Bounds on the spread of a π₂ hole in trans-crotonaldehyde

trans-Crotonaldehyde, C₄H₆O, has the SMILES C/C=C/C=O, whose order numbers its heavy atoms. Its heavy atoms are held planar, with these (x, y, z) in Å and their images under x → −x: C1 (0, −0.27, 1.75), C2 (0, 0.33, 0.38), C3 (0, −0.36, −0.78), C4 (0, 0.34, −2.07), O5 (0, −0.22, −3.16), H on C1 (−0.88, 0.06, 2.32), H on C1 (0, −1.36, 1.72). The other hydrogens lie on the outer bisectors, with C–H = 1.09 Å. π means odd in x. Ĥ is the Coulomb Hamiltonian of 6 π electrons (32 more are frozen) in 6 orbitals: π₁² π₂² π₃² of Hartree–Fock (RHF) in cc-pVDZ, and the 3 virtual π combinations closest to the STO-3G space. Its rounded integrals define a finite-basis problem, not the continuum one. Energies are in eV, with totals counted from E(RHF) = −229.820 Eh. The Fock levels are π₁ −16.00 (48% on C1), π₂ −14.23 (51% on O5), π₃ −10.22 (43% on C3), π₄ 4.72 (36% on C2), π₅ 9.62 (34% each on C3 and C4) and π₆ 17.07 (48% each on C1 and H). Percentages are uncertified weights of orbitals on atoms (all H together) and, below, of vectors in excitations i → a of the RHF determinant (only the largest are listed).

ψ is the lowest of 175 ¹A′ states (in Cs). An electron is suddenly removed from π₂. Bound the probability F(t) that the ion is left less than t above ψ, from k Lanczos steps on the normalized hole state. Their diagonal and off-diagonal elements a_k and b_k are fixed by its first 2k energy moments (ψ comes from an untimed, verified diagonalization). Bounds are rounded outwards. Widths are taken from the printed bounds; other table entries, intermediate steps and diagnostics use unrounded values.

The π₂ spin orbital has occupation 0.9703, and its hole spreads over 210 ²A″ states with mean a₁ = 15.186, against Koopmans' 14.23. The variance, b₁² = 3.465², is 58% π₂ π₃ → π₄, 11% π₂² → π₄ and 6.9% π₃² → π₄. By Cantelli, F(11) ≤ 3.465²/(3.465² + 4.186²) ≈ 0.407 and F(23) ≥ 7.814²/(3.465² + 7.814²) ≈ 0.835.

With a₂ = 23.549 and b₂ = 5.744, the orthonormal polynomials at t = 17 are p₁ = 1.814/3.465 = 0.5235 and p₂ = (−6.549×0.5235 − 3.465)/5.744 = −1.2001. So a line at 17 can hold at most 1/(1 + 0.5235² + 1.2001²) ≈ 0.369. It does so when the Lanczos matrix is extended to 3×3 with the diagonal element 17 − 5.744×0.5235/(−1.2001) ≈ 19.5, which gives the rounded weights 0.5848 at 13, 0.3683 at 17 and 0.0469 at 28.2. By the Chebyshev–Markov–Stieltjes inequalities, its weight below t, without and with that line, encloses the true one: F(17) is in [0.584, 0.954]. No gap is needed.

The chain goes on with (a, b) = (27.5, 9.2), (35.8, 8.3), …, and 32 steps take 1 ms. The table bounds F(t), and its last row the most that any cell of a fine partition of the energy axis can hold:
t | k = 1 | k = 2 | k = 4 | k = 8 | k = 16 | k = 32
11 | [0, 0.407] | [0, 0.152] | [0, 0.018] | [0, 0.002] | [0, 0.001] | [0, 0.001]
13 | [0, 0.716] | [0, 0.587] | [0, 0.410] | [0, 0.158] | [0, 0.011] | [0, 0.001]
14 | [0, 0.896] | [0, 0.895] | [0.189, 0.806] | [0.545, 0.748] | [0.709, 0.723] | [0.719, 0.720]
15 | [0, 0.998] | [0.151, 0.935] | [0.545, 0.832] | [0.678, 0.764] | [0.718, 0.727] | [0.719, 0.720]
16 | [0.052, 1] | [0.415, 0.946] | [0.650, 0.861] | [0.702, 0.794] | [0.719, 0.743] | [0.729, 0.730]
17 | [0.215, 1] | [0.584, 0.954] | [0.694, 0.900] | [0.713, 0.854] | [0.720, 0.826] | [0.729, 0.730]
19 | [0.547, 1] | [0.741, 0.970] | [0.756, 0.961] | [0.790, 0.953] | [0.815, 0.948] | [0.835, 0.837]
23 | [0.835, 1] | [0.850, 0.999] | [0.908, 0.981] | [0.931, 0.966] | [0.947, 0.955] | [0.950, 0.952]
any one line | ≤ 1 | ≤ 0.92 | ≤ 0.78 | ≤ 0.74 | ≤ 0.73 | ≤ 0.72

Diagonalization (uncertified) finds the main lines 0.72 at 13.40 (73% π₂ hole), 0.11 at 17.23 (59% π₃² → π₄), 0.11 at 19.15 (34% π₃² → π₅) and 0.036 at 26.80 (22% π₂² → π₄). By k = 32, at least 28% of the π₂ hole is provably outside its strongest line.

For each hole, the same bounds on F at a window's two ends bound the weight in it:
hole | occupation | a₁ | b₁ | k | heaviest Ritz line | window | weight in it
π₁ | 0.993 | 16.03 | 2.23 | 32 | 0.945 at 15.61 | 14 to 18 | [0.960, 0.961]
π₂ | 0.970 | 15.19 | 3.47 | 32 | 0.719 at 13.40 | 11 to 15 | [0.718, 0.720]
π₃ | 0.962 | 10.87 | 2.92 | 32 | 0.956 at 10.30 | 8 to 12 | [0.956, 0.957]